Lower bounds from spin-reflection positivity for a complete bipartite graph of 4 and 5 sites in the Hubbard model

The nine sites have one orbital each, and the 20 bonds are 4–5, 1–5, 1–6, 1–7, 1–8, 1–9, 2–5, 2–6, 2–7, 2–8, 2–9, 3–5, 3–6, 3–7, 3–8, 3–9, 4–6, 4–7, 4–8 and 4–9. The Hamiltonian is H = −t Σ hᵢⱼ + U Σ nᵢ↑nᵢ↓, where hᵢⱼ = Σσ (c†ᵢσ cⱼσ + h.c.) hops along a bond. Here t = 1 and U = 12, so energies are in units of t.

E(M) is the lowest energy of this finite lattice model with nine electrons and Sᶻ = M, that is, with total spin at least M. We certify these energies and the spin gap.

Bounds are rounded outwards (lower ones down, upper ones up), unless marked ≈. Differences and percentages come from the printed numbers.

Sites 5, 6, 7, 8 and 9 form one sublattice, against four in the other, and we start from half the difference, M = 1/2. Exchange particles and holes for the down spins, with a sign on one sublattice. A state becomes a 126×126 matrix W, indexed by the occupations a of five up electrons and b of five down holes. H acts as L(W) = TW + WT + D∘W, where T is the spinless hopping, ∘ multiplies entries, and D(a, b) = 60 − 12a·b. The cross term is minus a Gram matrix.

Replacing a Hermitian W by |W| can't raise that term and changes no other, so some lowest state has W₀ ⪰ 0 (Lieb). If W ≻ 0 and L(W) ⪰ eW, then E(1/2) tr(W₀W) = tr(W₀L(W)) ≥ e tr(W₀W). This matrix form of Barta's bound needs only 126×126 factorizations for 15,876 amplitudes. The one-electron levels are ±4.472 and 0 (seven times). W = 1 has L(W) = 2T, so the lowest five give e ≈ 2×(−4.472) = −8.944. The best determinant found gives −3.02344 and a converged Lanczos vector −3.38895. Errors below are measured from the latter, as shares of the correlation energy between the two, 0.36551.

The matrix exp(−βT) is a projected spin-density-wave state, and multiplying its entries by exp(−gD), a Gutzwiller factor, keeps it positive. With tr W² = 1 and δ = 10⁻⁷ added to the diagonal, the largest e and the Rayleigh quotient bracket E(1/2) (a dash is below −100):

β | g = 0 | g = 0.05 | g = 0.1 | g = 0.2 | g = 0.3
0.07 | [−5.9, −2.3] | [−7.2, −1.4] | [−8.0, −0.8] | [−8.7, −0.2] | [−8.9, 0.0]
0.15 | [−5.8, −3.22] | [−5.8, −2.57] | [−7.2, −1.6] | [−8.4, −0.5] | [−8.8, −0.1]
0.2 | [−12.8, −3.06] | [−5.1, −2.96] | [−6.8, −2.0] | [−8.3, −0.7] | [−8.8, −0.2]
0.4 | [−89, −0.9] | [−7.0, −3.22] | [−6.3, −2.83] | [−8.3, −1.1] | [−8.9, −0.3]
0.7 | [–, 1.0] | [−12.6, −2.82] | [−6.6, −3.10] | [−8.5, −1.3] | [−9.0, −0.4]
1.5 | [–, 1.7] | [−15, −2.58] | [−6.9, −3.16] | [−8.6, −1.4] | [−9.0, −0.4]

The best lower bound here, at β = 0.2 and g = 0.05, errs by 468%, and the best upper bound, at β = 0.15 and g = 0, by 46%. Lanczos vectors grown from W = 1 needn't be positive, so δ is tuned for their lower bounds.

steps | least eigenvalue of W | δ | E(1/2) ≥ | error | E(1/2) ≤ | error
4 | 0.04 | 0.01 | −4.63 | 340% | −3.263 | 34%
8 | 0.03 | 0.01 | −4.00 | 167% | −3.349 | 11%
12 | 0.03 | 0.003 | −3.67 | 77% | −3.374 | 4.1%

After 16 Lanczos steps, W's eigenvalues begin 0.602, 0.139, 0.139, 0.139 and 0.139. With δ = 10⁻⁷ it proves −3.38897 ≤ E(1/2) ≤ −3.38895, in 0.03 s. Other sectors go the same way.

M | size of W | free electrons | E(M) ≥ | E(M) ≤ | E(M) − E(M − 1)
1/2 | 126 | −8.944 | −3.3890 | −3.3889 | –
3/2 | 84 | −8.944 | −3.1484 | −3.1483 | [0.2405, 0.2407]
5/2 | 36 | −8.944 | −2.6981 | −2.6980 | [0.4502, 0.4504]
7/2 | 9 | −8.944 | −1.9055 | −1.9054 | [0.7925, 0.7927]
9/2 | 1 | 0.000 | 0.0000 | 0.0000 | [1.9054, 1.9055]

So the ground state is a doublet, and the lowest state of higher spin is 0.2405 to 0.2407 above it, against 0.000 for free electrons.